# Finding the square that refutes an approximate density matrix: the out-of-plane π electrons of the singlet C=B[N]

The singlet CH₂BN (SMILES C=B[N]). Bond lengths in Å: C–B 1.47; B–N 1.27. We keep 2 electrons in 3 localized RHF/cc-pVDZ orbitals, and freeze the other 18. Filled in the mean field: 1 = π(C–B–N). Empty: 2 = π*(C–B), 3 = π*(B–N).

H = Σ h_pq E_pq + ½ Σ (pq|rs) (E_pq E_rs − δ_qr E_ps), where E_pq = a†_p↑ a_q↑ + a†_p↓ a_q↓. It is defined by these rounded integrals, in millihartree, with h_pq = h_qp and (pq|rs) = (qp|rs) = (rs|pq). Any others are zero.
h11 = −731, h22 = −459, h33 = −428, h12 = 12, h13 = −6, h23 = −140
(11|11) = 366, (11|22) = 377, (11|33) = 372, (22|22) = 481, (22|33) = 285, (33|33) = 606
(12|12) = 103, (13|13) = 101, (23|23) = 20
(11|12) = −12, (11|13) = 6, (11|23) = −12, (22|12) = 65, (22|13) = 65, (22|23) = 8, (33|12) = −68, (33|13) = −138, (33|23) = −15
(12|13) = 27, (12|23) = 38, (13|23) = −7

Proved bounds are rounded outwards. Means, estimates and other approximate numbers below are rounded one at a time, so a list of them can miss its exact total in the last digit, and one that shows as zero may just be small.

Several common approximations to the lowest energy E of 2 electrons aren't the energy of any state, so they can fall below E. When one does, its one- and two-electron density matrices must give a negative mean to some operator that is really nonnegative. The aim is to find a simple one, a square |A|² = A†A, since the same squares are what a rigorous lower bound would need.

## A trial state

H is small enough to diagonalize numerically, so we use the ground state and its energy to choose a short trial state, allowing up to six configurations and 20 determinants in all. For an upper bound, mix these configurations, where |0↑↓⟩ means a†_2↑ a†_3↓ acting on the vacuum, and so on:
φ1 = |200⟩
φ2 = |020⟩
φ3 = |002⟩
φ4 = |0↑↓⟩ − |0↓↑⟩
φ5 = |↑↓0⟩ − |↓↑0⟩
φ6 = |↑0↓⟩ − |↓0↑⟩
The determinant |200⟩ has the energy −2·731 + 366 = −1096. By the Slater–Condon rules, the lower triangle of ⟨φi|H + 1096|φj⟩ is
φ1: 0
φ2: 103, 659
φ3: 101, 20, 846
φ4: 54, −264, −310, 1028
φ5: 0, 154, −14, 194, 772
φ6: 0, 76, −288, −126, −250, 820
Take ψ = 50 φ1 − 10 φ2 − 9 φ3 − 8 φ4 + 3 φ5 − 2 φ6. Then ⟨ψ|H + 1096|ψ⟩ = −136090 and ⟨ψ|ψ⟩ = 2835, so E ≤ −1096 − 136090/2835 ≤ −1144.0.

## Three approximations

For each excited configuration φk, let v be its matrix element with φ1, d its diagonal element in the matrix above, and s = ⟨φk|φk⟩. Second-order (Epstein–Nesbet) perturbation theory gives it the amplitude −v/d and lowers the energy by v²/d. Treating the excitations as independent solves each 2 × 2 problem with φ1 exactly, which lowers the energy by √((d/2s)² + v²/s) − d/2s. The coupled electron pair approximation CEPA(0) keeps the couplings between the excitations, and solves Σ_l K_kl t_l = −v_k, with K the excited configurations' block of the matrix above. Each excitation then lowers the energy by −v t. We confine all three methods to these configurations, which we picked from the single and double excitations of φ1 in the ground state.

| configuration | v | d | s | second order | independent | CEPA(0) t | −v t |
| --- | --- | --- | --- | --- | --- | --- | --- |
| φ2 | 103 | 659 | 1 | 16.1 | 15.7 | −0.240 | 24.7 |
| φ3 | 101 | 846 | 1 | 12.1 | 11.9 | −0.204 | 20.6 |
| φ4 | 54 | 1028 | 2 | 2.8 | 2.8 | −0.197 | 10.6 |
| φ5 | 0 | 772 | 2 | 0.0 | 0.0 | 0.075 | 0.0 |
| φ6 | 0 | 820 | 2 | 0.0 | 0.0 | −0.057 | 0.0 |

The energies are about −1127.0 from second-order perturbation theory, −1126.4 from independent excitations and −1151.9 from CEPA(0). Diagonalizing gives E ≈ −1144.1 (computed, not proved), so one of them is too low. Consider CEPA(0).

## Its density matrices

The linear equations make ⟨u|H − E₁|u⟩ stationary, for u = φ1 + Σ t φ and E₁ the energy of φ1, and its value is then Σ v t. So the method's energy is Σ w ⟨u|H|u⟩ for these unnormalized vectors u and weights w, with the amplitudes rounded:
u1 = φ1 − 0.24 φ2 − 0.204 φ3 − 0.197 φ4 + 0.075 φ5 − 0.057 φ6, with w = 1
u2 = φ1, with w = −0.194582
The last weight makes Σ w ⟨u|u⟩ = 1. With these rounded amplitudes, taking the means of all one- and two-electron operators by the same rule gives the energy −1151.9 and the occupations (1.629, 0.204, 0.167), after rounding. Only φ1 has a negative weight. So a square can be negative only if it is smaller on u1 than on φ1, for their lengths.

## The search

Let P_pp = a_p↓ a_p↑ and P_pq = a_q↓ a_p↑ + a_p↓ a_q↑ remove singlet pairs, let R_pq = (√2 a_q↑ a_p↑, a_q↓ a_p↑ + a_q↑ a_p↓, √2 a_q↓ a_p↓) remove a triplet pair, and let S_pq = ½ a_p† σ a_q, with σ the Pauli matrices. Write P12 for P_pq with p = 1 and q = 2, and so on, and sum a vector's square over its components. Squares of the P and R make up the D condition, those of their adjoints the Q condition, and those of the E and S the G condition. In each of the six types P, R, P†, R†, E and S, start from an operator A that annihilates φ1, and an operator B that takes φ1, or another configuration, to the same place as A takes an excited configuration. The mean of |A + cB|² is least at c = −⟨A†B⟩/⟨B†B⟩, where it is ⟨A†A⟩ − ⟨A†B⟩²/⟨B†B⟩. To find such pairs, compute these means for every A that annihilates φ1 and every B of its type that doesn't, apart from the E_pp and S_pp.

Of the 32 pairs with |⟨A†B⟩| > 0.02 and ⟨B†B⟩ > 0.1, the table has the eight with the largest ⟨A†B⟩²/⟨B†B⟩, taking at most two of each type.

| A | B | ⟨A†A⟩ | ⟨A†B⟩ | ⟨B†B⟩ | least mean |
| --- | --- | --- | --- | --- | --- |
| P22 | P11 | 0.0576 | −0.2400 | 0.8054 | −0.0139 |
| P23 | P11 | 0.1552 | −0.3940 | 0.8054 | −0.0375 |
| P11† | P22† | 0.1768 | −0.2400 | 0.8535 | 0.1093 |
| P11† | P23† | 0.1768 | −0.3940 | 1.7838 | 0.0898 |
| E12 | E21 | 0.2153 | −0.4800 | 1.6398 | 0.0748 |
| E13 | E31 | 0.1738 | −0.4080 | 1.6351 | 0.0720 |
| S12 | S21 | 0.1446 | 0.3600 | 1.2130 | 0.0378 |
| S13 | S31 | 0.12064 | 0.30600 | 1.21656 | 0.0437 |

An operator can take part in several excitations, and then it needs a partner for each. So in each type, take up to ten operators from the leading pairs, and try every set of two to four of them that has an A and a B and is connected by means above 0.02 in size. The best set is the one whose matrix of means ⟨X†Y⟩ has the lowest eigenvalue, after a penalty for each extra operator. Of the 146 sets tried, here is the best in each type, unless it has only two operators, with the lower triangle of its matrix of means.

For adding a singlet pair:
P11†: 0.1768
P22†: −0.2400, 0.8535
P33†: −0.2040, 0.0490, 0.8743
P23†: −0.3940, −0.0718, −0.0860, 1.7838
Before rounding, its lowest eigenvalue is about −0.0315.

For adding a triplet pair:
R12†: 0.5020
R13†: −0.4992, 0.6122
R23†: −0.3609, −0.4094, 4.8858
Before rounding, its lowest eigenvalue is about −0.0052.

For moving an electron:
E12: 0.2153
E13: 0.1578, 0.1738
E21: −0.4800, −0.3940, 1.6398
E31: −0.3940, −0.4080, −0.0086, 1.6351
Before rounding, its lowest eigenvalue is about −0.0633.

For moving an electron with a spin matrix:
S12: 0.1446
S13: 0.1312, 0.1206
S21: 0.3600, 0.2955, 1.2130
S31: 0.2955, 0.3060, 0.0064, 1.2166
Before rounding, its lowest eigenvalue is about −0.0481.

## A negative square

Among the best sets of each type, the most negative eigenvalue is about −0.0633, and comes from moving an electron. Rounding its eigenvector gives the square
|0.96 E12 + E13 + 0.5 E21 + 0.47 E31|²
Its matrix elements ⟨u|·|u⟩ in u1 and u2 are about 0.03185 and 0.94180. With their weights these add up to about −0.15141, and exact arithmetic confirms that the sum is negative. In ψ, which is a real state, the same square has the mean 0.07708.

## Result

So it is proved that no state, pure or mixed, has these density matrices: they break the G condition. The lowest eigenvalues of the whole D, Q and G matrices, in these operators, are about −0.0493, −0.0347 and −0.0696. Imposing all three conditions and minimizing gives a lower bound of about −1144.1 (computed, not proved), which rules out the approximate energy too, by 7.8.

# The same method for 6 electrons in 6 orbitals of ethynol with its C2–C1–H4 angle at 95°

Ethynol (C₂H₂O, SMILES C#CO, with its heavy atoms numbered from the left), with its C2–C1–H4 angle set to 95°. It lies in the xy plane. Bond lengths in Å: C1–C2 1.20. We keep 6 electrons in 6 localized RHF/cc-pVDZ orbitals, and freeze the other 16. Filled in the mean field: 1 = σ(C1–C2), 2 = πz(C1–C2), 3 = σ′(C1–C2). Empty: 4 = π*(C1–C2), 5 = πz*(C1–C2), 6 = σ*(C1–C2). Only the repulsion integrals that round to at least 30 millihartree in size are kept, and the mean field of the others is included in h.

H = Σ h_pq E_pq + ½ Σ (pq|rs) (E_pq E_rs − δ_qr E_ps), where E_pq = a†_p↑ a_q↑ + a†_p↓ a_q↓. It is defined by these rounded integrals, in units of 10 millihartree, with h_pq = h_qp and (pq|rs) = (qp|rs) = (rs|pq). Any others are zero.
h11 = −368, h22 = −277, h33 = −269, h44 = −239, h55 = −238, h66 = −207, h13 = −13, h14 = 5, h16 = −10, h25 = −15, h34 = 7, h36 = 14, h46 = −13
(11|11) = 76, (11|22) = 55, (11|33) = 47, (11|44) = 53, (11|55) = 53, (11|66) = 70, (22|22) = 50, (22|33) = 41, (22|44) = 46, (22|55) = 49, (22|66) = 53, (33|33) = 53, (33|44) = 43, (33|55) = 45, (33|66) = 49, (44|44) = 53, (44|55) = 47, (44|66) = 53, (55|55) = 51, (55|66) = 54, (66|66) = 70
(12|12) = 9, (13|13) = 5, (14|14) = 3, (15|15) = 3, (16|16) = 13, (25|25) = 13, (26|26) = 3, (34|34) = 9, (35|35) = 4, (36|36) = 3, (46|46) = 4, (56|56) = 4
(11|13) = 6, (11|36) = −5, (22|13) = 3, (22|36) = −3, (33|16) = 5, (33|25) = 8, (33|34) = −7, (33|46) = −3, (44|13) = 4, (44|16) = −3, (44|25) = −4, (44|34) = 4, (44|36) = −3, (66|13) = 4, (66|36) = −4
(12|35) = −4, (12|56) = 6, (13|16) = −3, (13|25) = −4, (13|34) = 5, (15|26) = 3, (16|25) = 10, (16|34) = −6, (25|34) = −7

Several common approximations to the lowest energy E of 6 electrons aren't the energy of any state, so they can fall below E.

## A trial state

H is small enough to diagonalize numerically, so we use the ground state and its energy to choose a short trial state, allowing up to six configurations and 20 determinants in all. For an upper bound, mix these configurations, where |2↑↑↓↓0⟩ means a†_1↑ a†_1↓ a†_2↑ a†_3↑ a†_4↓ a†_5↓ acting on the vacuum, and so on:
φ1 = |222000⟩
φ2 = |202020⟩
φ3 = |2↑↑↓↓0⟩ − |2↑↓↑↓0⟩ − |2↓↑↓↑0⟩ + |2↓↓↑↑0⟩
φ4 = |↑↑20↓↓⟩ − 2|↑↓20↑↓⟩ + |↑↓20↓↑⟩ + |↓↑20↑↓⟩ − 2|↓↑20↓↑⟩ + |↓↓20↑↑⟩
φ5 = |220200⟩
φ6 = |022002⟩
The determinant |222000⟩ has the energy −2·368 − 2·277 − 2·269 + 76 + 50 + 53 + 4·55 + 4·47 + 4·41 − 2·9 − 2·5 = −1105. By the Slater–Condon rules, the lower triangle of ⟨φi|H + 1105|φj⟩ is
φ1: 0
φ2: 13, 91
φ3: −28, −28, 436
φ4: 60, 24, −72, 2754
φ5: 9, 0, −28, 0, 108
φ6: 13, 0, 0, 24, 0, 332
Take ψ = 200 φ1 − 23 φ2 + 9 φ3 − 4 φ4 − 14 φ5 − 7 φ6. Then ⟨ψ|H + 1105|ψ⟩ = −208653 and ⟨ψ|ψ⟩ = 41290, so E ≤ −1105 − 208653/41290 ≤ −1110.05.

## Three approximations

| configuration | v | d | s | second order | independent | CEPA(0) t | −v t |
| --- | --- | --- | --- | --- | --- | --- | --- |
| φ2 | 13 | 91 | 1 | 1.857 | 1.821 | −0.12285 | 1.597 |
| φ3 | −28 | 436 | 4 | 1.798 | 1.769 | 0.04863 | 1.362 |
| φ4 | 60 | 2754 | 12 | 1.307 | 1.300 | −0.01912 | 1.147 |
| φ5 | 9 | 108 | 1 | 0.750 | 0.745 | −0.07073 | 0.637 |
| φ6 | 13 | 332 | 1 | 0.509 | 0.508 | −0.0378 | 0.491 |

The energies are about −1111.22 from second-order perturbation theory, −1111.14 from independent excitations and −1110.23 from CEPA(0). Diagonalizing gives E ≈ −1111.10 (computed, not proved), so two of them are too low. Consider independent excitations.

## Its density matrices

For u = φ1 + t φk, and E₁ the energy of φ1, ⟨u|H − E₁|u⟩ is 2tv + t²d. Dividing by ⟨u|u⟩ and minimizing solves the 2 × 2 problem. So the method's energy is Σ w ⟨u|H|u⟩ for these unnormalized vectors u and weights w, with the amplitudes rounded:
u1 = φ1 − 0.14 φ2, with w = 1/1.0196
u2 = φ1 + 0.063 φ3, with w = 1/1.015876
u3 = φ1 − 0.022 φ4, with w = 1/1.005808
u4 = φ1 − 0.083 φ5, with w = 1/1.006889
u5 = φ1 − 0.039 φ6, with w = 1/1.001521
u6 = φ1, with w = −4
With these rounded amplitudes, taking the means of all one- and two-electron operators by the same rule gives the energy −1111.14 and the occupations (1.991, 1.940, 1.971, 0.029, 0.060, 0.009), after rounding. Only φ1 has a negative weight. So a square can be negative only if it is smaller on the other vectors, taken together, than on φ1, for their lengths.

## The search

Of the 32 pairs with |⟨A†B⟩| > 0.02 and ⟨B†B⟩ > 0.1, the table has the eight with the largest ⟨A†B⟩²/⟨B†B⟩, taking at most two of each type.

| A | B | ⟨A†A⟩ | ⟨A†B⟩ | ⟨B†B⟩ | least mean |
| --- | --- | --- | --- | --- | --- |
| P55 | P22 | 0.0192 | −0.1373 | 0.9594 | −0.0004 |
| R45 | R23 | 0.02344 | −0.37209 | 5.75596 | −0.0006 |
| P22† | P55† | 0.0192 | −0.1373 | 0.9594 | −0.0004 |
| R23† | R45† | 0.02344 | −0.37209 | 5.75596 | −0.0006 |
| E25 | E52 | 0.0784 | −0.2746 | 1.9587 | 0.0399 |
| E34 | E52 | 0.0449 | 0.2481 | 1.9587 | 0.0135 |
| S25 | S52 | 0.0296 | 0.2060 | 1.4398 | 0.0001 |
| S34 | S43 | 0.01026 | 0.12365 | 1.46630 | −0.0002 |

Of the 48 sets tried, here is the best in each type, unless it has only two operators, with the lower triangle of its matrix of means.

For moving an electron:
E25: 0.0784
E34: 0.0000, 0.0449
E43: 0.2481, −0.1649, 1.9863
E52: −0.2746, 0.2481, 0.0000, 1.9587
Before rounding, its lowest eigenvalue is about −0.0485.

## A negative square

Among the best sets of each type, the most negative eigenvalue is about −0.0485, and comes from moving an electron. Rounding its eigenvector gives the square
|−0.91 E25 + E34 + 0.19 E43 − 0.25 E52|²
Its matrix elements ⟨u|·|u⟩ in u1, u2, u3, u4, u5 and u6 are about 0.10368, 0.04523, 0.20538, 0.14876, 0.19750 and 0.19720. With their weights these add up to about −0.09345, and exact arithmetic confirms that the sum is negative. In ψ, which is a real state, the same square has the mean 0.02166.

## Result

So it is proved that no state, pure or mixed, has these density matrices: they break the G condition. The lowest eigenvalues of the whole D, Q and G matrices, in these operators, are about −0.0006, −0.0006 and −0.0635. Imposing all three conditions and minimizing gives a lower bound of about −1111.65 (computed, not proved), which is 0.51 below the approximate energy. So these squares rule out the method's density matrices, but this bound doesn't rule out its energy.

# The same method for one C≡C bond of ethynol with its C2–C1–H4 angle at 135°

Ethynol (C₂H₂O, SMILES C#CO, with its heavy atoms numbered from the left), with its C2–C1–H4 angle set to 135°. It lies in the xy plane. Bond lengths in Å: C1–C2 1.20. We keep 6 electrons in 6 localized RHF/cc-pVDZ orbitals, and freeze the other 16. Filled in the mean field: 1 = σ(C1–C2), 2 = πz(C1–C2), 3 = π(C1–C2). Empty: 4 = π*(C1–C2), 5 = πz*(C1–C2), 6 = σ*(C1–C2). Only the repulsion integrals that round to at least 20 millihartree in size are kept, and the mean field of the others is included in h.

H = Σ h_pq E_pq + ½ Σ (pq|rs) (E_pq E_rs − δ_qr E_ps), where E_pq = a†_p↑ a_q↑ + a†_p↓ a_q↓. It is defined by these rounded integrals, in units of 10 millihartree, with h_pq = h_qp and (pq|rs) = (qp|rs) = (rs|pq). Any others are zero.
h11 = −380, h22 = −279, h33 = −277, h44 = −245, h55 = −240, h66 = −213, h13 = 2, h14 = 4, h25 = 3, h34 = 4, h36 = −5
(11|11) = 77, (11|22) = 55, (11|33) = 54, (11|44) = 54, (11|55) = 53, (11|66) = 71, (22|22) = 49, (22|33) = 44, (22|44) = 45, (22|55) = 48, (22|66) = 54, (33|33) = 48, (33|44) = 48, (33|55) = 45, (33|66) = 53, (44|44) = 52, (44|55) = 48, (44|66) = 55, (55|55) = 51, (55|66) = 55, (66|66) = 72
(12|12) = 9, (13|13) = 8, (14|14) = 3, (15|15) = 3, (16|16) = 13, (23|23) = 2, (25|25) = 13, (26|26) = 3, (34|34) = 14, (35|35) = 2, (36|36) = 3, (45|45) = 2, (46|46) = 5, (56|56) = 5
(11|13) = −2, (11|14) = −2, (11|25) = −2, (11|34) = −2, (11|36) = 2, (33|36) = 2, (44|16) = −2, (44|25) = −2, (44|34) = −2
(12|56) = 6, (13|34) = 2, (13|46) = 5, (14|36) = 3, (15|26) = 3, (16|25) = 10, (16|34) = 10, (23|45) = 2, (25|34) = 10

Several common approximations to the lowest energy E of 6 electrons aren't the energy of any state, so they can fall below E.

## A trial state

H is small enough to diagonalize numerically, so we use the ground state and its energy to choose a short trial state, allowing up to six configurations and 20 determinants in all. For an upper bound, mix these configurations, where |2↑↑↓↓0⟩ means a†_1↑ a†_1↓ a†_2↑ a†_3↑ a†_4↓ a†_5↓ acting on the vacuum, and so on:
φ1 = |222000⟩
φ2 = |2↑↑↓↓0⟩ − |2↑↓↑↓0⟩ − |2↓↑↓↑0⟩ + |2↓↓↑↑0⟩
φ3 = |220200⟩
φ4 = |202020⟩
φ5 = |↑↑20↓↓⟩ − 2|↑↓20↑↓⟩ + |↑↓20↓↑⟩ + |↓↑20↑↓⟩ − 2|↓↑20↓↑⟩ + |↓↓20↑↑⟩
φ6 = |↑2↑↓0↓⟩ − 2|↑2↓↑0↓⟩ + |↑2↓↓0↑⟩ + |↓2↑↑0↓⟩ − 2|↓2↑↓0↑⟩ + |↓2↓↑0↑⟩
The determinant |222000⟩ has the energy −2·380 − 2·279 − 2·277 + 77 + 49 + 48 + 4·55 + 4·54 + 4·44 − 2·9 − 2·8 − 2·2 = −1124. By the Slater–Condon rules, the lower triangle of ⟨φi|H + 1124|φj⟩ is
φ1: 0
φ2: 40, 444
φ3: 14, 36, 86
φ4: 13, 36, 0, 88
φ5: 60, 90, 0, 24, 2796
φ6: 60, 84, 30, 0, 156, 2772
Take ψ = 500 φ1 − 30 φ2 − 60 φ3 − 54 φ4 − 9 φ5 − 8 φ6. Then ⟨ψ|H + 1124|ψ⟩ = −1982556 and ⟨ψ|ψ⟩ = 261856, so E ≤ −1124 − 1982556/261856 ≤ −1131.57.

## Three approximations

| configuration | v | d | s | second order | independent | CEPA(0) t | −v t |
| --- | --- | --- | --- | --- | --- | --- | --- |
| φ2 | 40 | 444 | 4 | 3.604 | 3.494 | −0.063214 | 2.529 |
| φ3 | 14 | 86 | 1 | 2.279 | 2.222 | −0.1303 | 1.824 |
| φ4 | 13 | 88 | 1 | 1.920 | 1.880 | −0.1171 | 1.522 |
| φ5 | 60 | 2796 | 12 | 1.288 | 1.281 | −0.01745 | 1.047 |
| φ6 | 60 | 2772 | 12 | 1.299 | 1.291 | −0.01734 | 1.040 |

The energies are about −1134.39 from second-order perturbation theory, −1134.17 from independent excitations and −1131.96 from CEPA(0). Diagonalizing gives E ≈ −1132.61 (computed, not proved), so two of them are too low. Consider independent excitations.

## Its density matrices

For u = φ1 + t φk, and E₁ the energy of φ1, ⟨u|H − E₁|u⟩ is 2tv + t²d. Dividing by ⟨u|u⟩ and minimizing solves the 2 × 2 problem. So the method's energy is Σ w ⟨u|H|u⟩ for these unnormalized vectors u and weights w, with the amplitudes rounded:
u1 = φ1 − 0.087 φ2, with w = 1/1.030276
u2 = φ1 − 0.159 φ3, with w = 1/1.025281
u3 = φ1 − 0.145 φ4, with w = 1/1.021025
u4 = φ1 − 0.021 φ5, with w = 1/1.005292
u5 = φ1 − 0.022 φ6, with w = 1/1.005808
u6 = φ1, with w = −4
With these rounded amplitudes, taking the means of all one- and two-electron operators by the same rule gives the energy −1134.17 and the occupations (1.989, 1.924, 1.916, 0.084, 0.076, 0.011), after rounding. Only φ1 has a negative weight. So a square can be negative only if it is smaller on the other vectors, taken together, than on φ1, for their lengths.

## The search

Of the 38 pairs with |⟨A†B⟩| > 0.02 and ⟨B†B⟩ > 0.1, the table has the eight with the largest ⟨A†B⟩²/⟨B†B⟩, taking at most two of each type.

| A | B | ⟨A†A⟩ | ⟨A†B⟩ | ⟨B†B⟩ | least mean |
| --- | --- | --- | --- | --- | --- |
| P44 | P33 | 0.0247 | −0.1551 | 0.9402 | −0.0009 |
| R45 | R23 | 0.0441 | 0.5067 | 5.5631 | −0.0021 |
| P33† | P44† | 0.0247 | −0.1551 | 0.9402 | −0.0009 |
| R23† | R45† | 0.0441 | 0.5067 | 5.5631 | −0.0021 |
| E25 | E43 | 0.1079 | −0.3378 | 1.9478 | 0.0493 |
| E34 | E52 | 0.1167 | −0.3378 | 1.9562 | 0.0584 |
| S25 | S52 | 0.0315 | 0.2130 | 1.4178 | −0.0005 |
| S34 | S43 | 0.0377 | 0.2326 | 1.4110 | −0.0006 |

Of the 58 sets tried, here is the best in each type, unless it has only two operators, with the lower triangle of its matrix of means.

For moving an electron:
E25: 0.1079
E34: 0.0000, 0.1167
E43: −0.3378, −0.3102, 1.9478
E52: −0.2840, −0.3378, 0.0000, 1.9562
Before rounding, its lowest eigenvalue is about −0.0856.

## A negative square

Among the best sets of each type, the most negative eigenvalue is about −0.0856, and comes from moving an electron. Rounding its eigenvector gives the square
|E25 + 0.99 E34 + 0.32 E43 + 0.3 E52|²
Its matrix elements ⟨u|·|u⟩ in u1, u2, u3, u4, u5 and u6 are about 0.086917, 0.237422, 0.257156, 0.394536, 0.395276 and 0.384800. With their weights these add up to about −0.18596, and exact arithmetic confirms that the sum is negative. In ψ, which is a real state, the same square has the mean 0.06577.

## Result

So it is proved that no state, pure or mixed, has these density matrices: they break the G condition. The lowest eigenvalues of the whole D, Q and G matrices, in these operators, are about −0.0020, −0.0020 and −0.1226. Imposing all three conditions and minimizing gives a lower bound of about −1133.19 (computed, not proved), which rules out the approximate energy too, by 0.98.

# The same method for one C≡C bond of ethynol with its C2–C1–H4 angle at 180°

Ethynol (C₂H₂O, SMILES C#CO, with its heavy atoms numbered from the left), with its C2–C1–H4 angle set to 180°. It lies in the xy plane. Bond lengths in Å: C1–C2 1.20. We keep 6 electrons in 6 localized RHF/cc-pVDZ orbitals, and freeze the other 16. Filled in the mean field: 1 = σ(C1–C2), 2 = πz(C1–C2), 3 = π(C1–C2). Empty: 4 = π*(C1–C2), 5 = πz*(C1–C2), 6 = σ*(C1–C2).

H = Σ h_pq E_pq + ½ Σ (pq|rs) (E_pq E_rs − δ_qr E_ps), where E_pq = a†_p↑ a_q↑ + a†_p↓ a_q↓. It is defined by these rounded integrals, in units of 10 millihartree, with h_pq = h_qp and (pq|rs) = (qp|rs) = (rs|pq). Any others are zero.
h11 = −380, h22 = −279, h33 = −279, h44 = −243, h55 = −240, h66 = −214, h16 = 1, h25 = 3, h34 = 2
(11|11) = 76, (11|22) = 55, (11|33) = 55, (11|44) = 54, (11|55) = 53, (11|66) = 73, (22|22) = 49, (22|33) = 45, (22|44) = 45, (22|55) = 48, (22|66) = 55, (33|33) = 49, (33|44) = 49, (33|55) = 45, (33|66) = 55, (44|44) = 52, (44|55) = 47, (44|66) = 56, (55|55) = 51, (55|66) = 56, (66|66) = 75
(12|12) = 9, (13|13) = 9, (14|14) = 3, (15|15) = 3, (16|16) = 13, (23|23) = 2, (24|24) = 1, (25|25) = 13, (26|26) = 3, (34|34) = 13, (35|35) = 1, (36|36) = 3, (45|45) = 2, (46|46) = 5, (56|56) = 5
(11|16) = −1, (11|25) = −1, (11|34) = −1, (22|16) = 1, (33|25) = −1, (33|34) = −1, (44|16) = −1, (44|25) = −1, (44|34) = −1, (55|16) = −2, (55|25) = −2, (55|34) = −2, (66|25) = −1, (66|34) = −1
(12|15) = −1, (12|56) = 6, (13|46) = 6, (14|36) = 3, (15|26) = 3, (15|56) = −1, (16|25) = 10, (16|34) = 10, (23|45) = 2, (24|35) = 1, (25|34) = 10

Several common approximations to the lowest energy E of 6 electrons aren't the energy of any state, so they can fall below E.

## A trial state

H is small enough to diagonalize numerically, so we use the ground state and its energy to choose a short trial state, allowing up to six configurations and 20 determinants in all. For an upper bound, mix these configurations, where |2↑↓↑↓0⟩ means a†_1↑ a†_1↓ a†_2↑ a†_3↓ a†_4↑ a†_5↓ acting on the vacuum, and so on:
φ1 = |222000⟩
φ2 = |2↑↑↓↓0⟩ − 2|2↑↓↑↓0⟩ + |2↑↓↓↑0⟩ + |2↓↑↑↓0⟩ − 2|2↓↑↓↑0⟩ + |2↓↓↑↑0⟩
φ3 = |220200⟩
φ4 = |202020⟩
φ5 = |↑2↑↓0↓⟩ − 2|↑2↓↑0↓⟩ + |↑2↓↓0↑⟩ + |↓2↑↑0↓⟩ − 2|↓2↑↓0↑⟩ + |↓2↓↑0↑⟩
φ6 = |022002⟩
The determinant |222000⟩ has the energy −2·380 − 2·279 − 2·279 + 76 + 49 + 49 + 4·55 + 4·55 + 4·45 − 2·9 − 2·9 − 2·2 = −1122. By the Slater–Condon rules, the lower triangle of ⟨φi|H + 1122|φj⟩ is
φ1: 0
φ2: 60, 1188
φ3: 13, 48, 85
φ4: 13, 48, 0, 86
φ5: 60, 108, 24, 0, 2856
φ6: 13, 0, 0, 0, 24, 355
Take ψ = 500 φ1 − 18 φ2 − 59 φ3 − 61 φ4 − 9 φ5 − 17 φ6. Then ⟨ψ|H + 1122|ψ⟩ = −1791082 and ⟨ψ|ψ⟩ = 262351, so E ≤ −1122 − 1791082/262351 ≤ −1128.82.

## Three approximations

| configuration | v | d | s | second order | independent | CEPA(0) t | −v t |
| --- | --- | --- | --- | --- | --- | --- | --- |
| φ2 | 60 | 1188 | 12 | 3.030 | 2.943 | −0.03852 | 2.311 |
| φ3 | 13 | 85 | 1 | 1.988 | 1.944 | −0.1261 | 1.639 |
| φ4 | 13 | 86 | 1 | 1.965 | 1.922 | −0.1297 | 1.686 |
| φ5 | 60 | 2856 | 12 | 1.261 | 1.254 | −0.0182 | 1.092 |
| φ6 | 13 | 355 | 1 | 0.476 | 0.475 | −0.0354 | 0.460 |

The energies are about −1130.72 from second-order perturbation theory, −1130.54 from independent excitations and −1129.19 from CEPA(0). Diagonalizing gives E ≈ −1130.27 (computed, not proved), so two of them are too low. Consider independent excitations.

## Its density matrices

For u = φ1 + t φk, and E₁ the energy of φ1, ⟨u|H − E₁|u⟩ is 2tv + t²d. Dividing by ⟨u|u⟩ and minimizing solves the 2 × 2 problem. So the method's energy is Σ w ⟨u|H|u⟩ for these unnormalized vectors u and weights w, with the amplitudes rounded:
u1 = φ1 − 0.049 φ2, with w = 1/1.028812
u2 = φ1 − 0.15 φ3, with w = 1/1.0225
u3 = φ1 − 0.148 φ4, with w = 1/1.021904
u4 = φ1 − 0.021 φ5, with w = 1/1.005292
u5 = φ1 − 0.037 φ6, with w = 1/1.001369
u6 = φ1, with w = −4
With these rounded amplitudes, taking the means of all one- and two-electron operators by the same rule gives the energy −1130.54 and the occupations (1.992, 1.929, 1.923, 0.077, 0.071, 0.008), after rounding. Only φ1 has a negative weight. So a square can be negative only if it is smaller on the other vectors, taken together, than on φ1, for their lengths.

## The search

Of the 32 pairs with |⟨A†B⟩| > 0.02 and ⟨B†B⟩ > 0.1, the table has the eight with the largest ⟨A†B⟩²/⟨B†B⟩, taking at most two of each type.

| A | B | ⟨A†A⟩ | ⟨A†B⟩ | ⟨B†B⟩ | least mean |
| --- | --- | --- | --- | --- | --- |
| P44 | P33 | 0.0220 | −0.1467 | 0.9447 | −0.0008 |
| P45 | P23 | 0.0420 | −0.2858 | 1.8939 | −0.0011 |
| P23† | P45† | 0.0420 | −0.2858 | 1.8939 | −0.0011 |
| P33† | P44† | 0.0220 | −0.1467 | 0.9447 | −0.0008 |
| E25 | E52 | 0.0849 | −0.2897 | 1.9431 | 0.0417 |
| E34 | E43 | 0.0939 | −0.2934 | 1.9394 | 0.0495 |
| S25 | S52 | 0.03565 | 0.21724 | 1.42934 | 0.0026 |
| S34 | S43 | 0.0372 | 0.2200 | 1.4212 | 0.0031 |

Of the 53 sets tried, here is the best in each type, unless it has only two operators, with the lower triangle of its matrix of means.

For moving an electron:
E25: 0.0849
E34: 0.0000, 0.0939
E43: −0.2858, −0.2934, 1.9394
E52: −0.2897, −0.2858, 0.0000, 1.9431
Before rounding, its lowest eigenvalue is about −0.0759.

For moving an electron with a spin matrix:
S25: 0.0357
S34: 0.0000, 0.0372
S43: 0.0714, 0.2200, 1.4212
S52: 0.2172, 0.0714, 0.0000, 1.4293
Before rounding, its lowest eigenvalue is about −0.0217.

## A negative square

Among the best sets of each type, the most negative eigenvalue is about −0.0759, and comes from moving an electron. Rounding its eigenvector gives the square
|E25 + 0.95 E34 + 0.28 E43 + 0.28 E52|²
Its matrix elements ⟨u|·|u⟩ in u1, u2, u3, u4, u5 and u6 are about 0.08155, 0.19814, 0.19508, 0.32222, 0.31403 and 0.31360. With their weights these add up to about −0.15633, and exact arithmetic confirms that the sum is negative. In ψ, which is a real state, the same square has the mean 0.03460.

## Result

So it is proved that no state, pure or mixed, has these density matrices: they break the G condition. The lowest eigenvalues of the whole D, Q and G matrices, in these operators, are about −0.0011, −0.0011 and −0.0878. Imposing all three conditions and minimizing gives a lower bound of about −1130.66 (computed, not proved), which is 0.12 below the approximate energy. So these squares rule out the method's density matrices, but this bound doesn't rule out its energy.